Stability against breakup of t p p̄ π⁻

Four point charges move in continuous three-dimensional space, with H = Σ pᵢ²/2mᵢ + Σᵢ<ⱼ qᵢqⱼ/rᵢⱼ and ħ = 1. Particles 1 to 4 are t, p, p̄, π⁻, with charges +1, +1, −1, −1 and masses 26.58, 8.88, 8.88, 1.321 in muon masses, so that energies are in muonic hartree. Only Coulomb forces act, and nothing decays. E is the bottom of the spectrum, at zero total momentum. Labels such as 13 name groups of particles. Is there a bound state, and by how much?

All bounds are rounded outwards (lower ones down, upper ones up). Percentages come from the printed numbers and, except the first trial function's, are rounded down.

By the HVZ theorem the continuum starts at the lowest breakup into two fragments. A trial energy proves binding only against lower bounds on those. A fragment with no attraction counts as 0, and a pair with attraction −g/r and ν = 1/mᵢ + 1/mⱼ has −g²/(2ν). Triples are bounded below by a verified local energy (Barta) or by their pairs. Upper bounds come from Gaussians or from their own breakups. Rounded outwards:
13 (t p̄): g = 1, ν = 1/26.58 + 1/8.88, energy [−3.328122, −3.328121]
14 (t π⁻): g = 1, ν = 1/26.58 + 1/1.321, energy [−0.629228, −0.629227]
23 (p p̄): g = 1, ν = 1/8.88 + 1/8.88, energy −2.22
24 (p π⁻): g = 1, ν = 1/8.88 + 1/1.321, energy [−0.574968, −0.574967]
123 (t p p̄): [−3.339920, −3.328121], not shown to be below its pair 13
124 (t p π⁻): [−0.670490, −0.668363], at least 6.2% below its pair 14
134 (t p̄ π⁻): [−3.334080, −3.328121], not shown to be below its pair 13
234 (p p̄ π⁻): [−2.223080, −2.220000], not shown to be below its pair 23

The breakups are:
fragments | their charges | energy
13 + 24 | 0, 0 | [−3.903090, −3.903088]
134 + 2 | −1, +1 | [−3.334080, −3.328121]
123 + 4 | +1, −1 | [−3.339920, −3.328121]
14 + 23 | 0, 0 | [−2.849228, −2.849227]
234 + 1 | −1, +1 | [−2.223080, −2.220000]
124 + 3 | +1, −1 | [−0.670490, −0.668363]
12 + 34 | +2, −2 | 0
The lowest is 13 + 24.

A first trial function is exp(−Σ aᵢⱼrᵢⱼ²), with a₁₃ = 13, a₁₄ = 0.0049, a₂₃ = 0.038, a₂₄ = 0.37 and the rest zero. Its kinetic energy is (3/2)Σaν ≈ (3/2)(13 × 0.1502 + 0.0049 × 0.7946 + 0.038 × 0.2252 + 0.37 × 0.8696) ≈ 3.43. Each ⟨1/r⟩ is √(8/(πΩ)), where Ω is the pair's resistance in a network of conductances aᵢⱼ: Ω₁₂ = 23.41, Ω₁₃ = 0.07690, Ω₁₄ = 25.46, Ω₂₃ = 23.35, Ω₂₄ = 2.671, Ω₃₄ = 25.41. The potential energy is 0.3298 − 5.754 − 0.3163 − 0.3302 − 0.9764 + 0.3166 ≈ −6.73. The total, about −3.30, is 15% short of −3.903090.

Sums of such Gaussians, with every aᵢⱼ locally optimized as a random search adds terms, under a growing cap on their widths, give in ball arithmetic the upper bounds U. Margins are relative, and rounded down.
Gaussians | U | margin below −3.903090 | seconds
1 | −3.3099 | −15.2% | 0.2
3 | −3.7810 | −3.13% | 0.5
8 | −3.8923 | −0.277% | 1.5
20 | −3.902273 | −0.0210% | 3.4
60 | −3.902952 | −0.00354% | 6.8
200 | −3.903023 | −0.00172% | 22

The best U stays 6.5×10⁻⁵ above the fragments' upper bound, with ⟨r₃₄⟩ = 46 in the last trial state. So no binding is found, though these bounds don't exclude it. A separate splitting of H into triples gives E ≥ −4.111, so the binding energy is at most 0.208.